Bounds on the magnetization of the extended Hubbard model on a chain with four-rings and three sites per cell at n = 1

Spin-½ electrons move on an infinite one-dimensional lattice with sites A, B and C in each cell. Each cell's bonds, with the far end's cell offset in brackets, are of three types:
  α: A–B, A–B(1)
  β: A–C
  γ: A–C(1), C–A(1)
Coordination numbers are 5 for A, 2 for B, and 3 for C.

  H = Σ_bonds [−t T_ij + V q_i q_j] + Σ_sites (U/2) q_i²,

with T_ij = Σ_σ (c†_iσ c_jσ + h.c.) and q_i = n_i − 1. Here t = 1, V = 3 and U = 1. There is n = 1 electron per site. Let m be twice the total Sᶻ per site, and e(m) the lowest energy per site at that m. How large can m be in a ground state, with and without a field term −b m?

Bounds are rounded outwards (lower ones down, upper ones up), and trial values Φ up; a tiny safety margin can shift even round values. Percentages come from the printed numbers, and the percentage of saturation is rounded up.

Lower bounds come from Anderson's argument. In a symmetry-averaged state equivalent terms have equal means, so one cell of H − 2bSᶻ has the same mean as any cluster operator h with the same total coefficient for each type of term. That mean is at least the lowest level of h over all particle numbers. The coefficients are optimized on the sites A0 C0 A1 B1, and then on A0 C0 A1 B1 C1 A2 B2, there with T_ij and S_i·S_j allowed on further pairs (S_i the spin at i), in 4 s a point. Sites are named by position, so B1 is site B of cell 1. Upper bounds are from matrix-product states of bond dimension up to 56. The gap between the two is given relative to the energy 2.869 that the lowest trial state gains over uncorrelated sites, filled at random so as to minimize just the on-site terms. These have energy 0.

At m = 7/9, with sites numbered from 1 as listed, the coefficients on four sites, at b = 4.92, round to
  h = −0.89 T_14 − 1.11 T_34 − T_12 − 2 T_23 − 1.04 q_1² + 1.54 q_3² + 0.5 q_4² + 0.5 q_2² − 0.67 q_1 q_4 + 6.67 q_3 q_4 + 3 q_1 q_2 + 6 q_2 q_3 − 3.48 Sᶻ_1 − 6.36 Sᶻ_3 − 9.84 Sᶻ_4 − 9.84 Sᶻ_2.
With 0, 1, 2, … electrons the lowest levels are about 16.50, −2.06, −10.98, −14.744, −14.760, −14.744, −10.98, −2.06, 16.50. The proved minimum gives e ≥ [−14.7601 + 4.92 × 7/3]/3 ≥ −1.094. A separate certificate, not shown, has less rounded coefficients, and its own minimum over all particle numbers gives −1.093.

The table's other lower bounds, including all those on 7 sites, come from separate certificates that are not shown. Unless stated otherwise, what follows uses the better lower bound in each row. Full polarization is m = 1. Each certificate holds at every m, as a line of slope b below e(m).
m | lower bound, 4 sites | lower bound, 7 sites | upper bound | gap | the better bound's line
0 | −4.893 | −4.715 | −2.869 | 64% | −4.715
1/9 | −4.371 | −4.209 | −2.868 | 47% | −4.735 + 4.734m
1/3 | −3.279 | −3.157 | −2.865 | 10% | −4.735 + 4.734m
5/9 | −2.186 | −2.105 | −1.669 | 15% | −4.735 + 4.734m
2/3 | −1.640 | −1.579 | −1.073 | 18% | −4.735 + 4.734m
7/9 | −1.093 | −1.053 | −0.789 | 9.2% | −4.735 + 4.734m
The fully polarized state is a single product state, with e(1) = 0 exactly.

Without a field, no line may lie above a trial energy at the ground state's m. Here the state with m = 0 reaches −2.869, so m ≤ (−2.869 + 4.735)/4.734 ≤ 0.40. That is 40% of saturation at most. By convexity and spin reversal e(0) is the minimum, so full polarization costs at least 0.000 + 2.869 = 2.869 and at most 0.000 + 4.715 = 4.715 per site. To beat the state with m = 1/3, saturation needs b ≥ (0.000 + 2.865)/(2/3) ≥ 4.297.

In a field, m minimizes e − bm. A line a + sm and a trial value Φ of e − bm then require a + (s − b)m ≤ Φ.
  At b = 1 the state with m = 1/3 reaches −3.198, so m ≤ (−3.198 + 4.735)/(4.734 − 1) ≤ 0.42.
  At b = 2 the state with m = 1/3 reaches −3.531, so m ≤ (−3.531 + 4.735)/(4.734 − 2) ≤ 0.45.
  At b = 3 the state with m = 1/3 reaches −3.865, so m ≤ (−3.865 + 4.735)/(4.734 − 3) ≤ 0.51.
  At b = 4 the state with m = 1/3 reaches −4.198, so m ≤ (−4.198 + 4.735)/(4.734 − 4) ≤ 0.74.

Convexity also brackets the field that holds a given m between chords (lower limits under 0.01 are left out):
  m = 1/9: b ≤ (0.000 + 4.209)/(8/9) ≤ 4.74
  m = 1/3: b ≤ (0.000 + 3.157)/(2/3) ≤ 4.74
  m = 5/9: b ≥ (−2.105 + 2.865)/(2/9) ≥ 3.42 and b ≤ (0.000 + 2.105)/(4/9) ≤ 4.74
  m = 2/3: b ≥ (−1.579 + 2.865)/(1/3) ≥ 3.85 and b ≤ (0.000 + 1.579)/(1/3) ≤ 4.74
  m = 7/9: b ≥ (−1.053 + 2.865)/(4/9) ≥ 4.07 and b ≤ (0.000 + 1.053)/(2/9) ≤ 4.74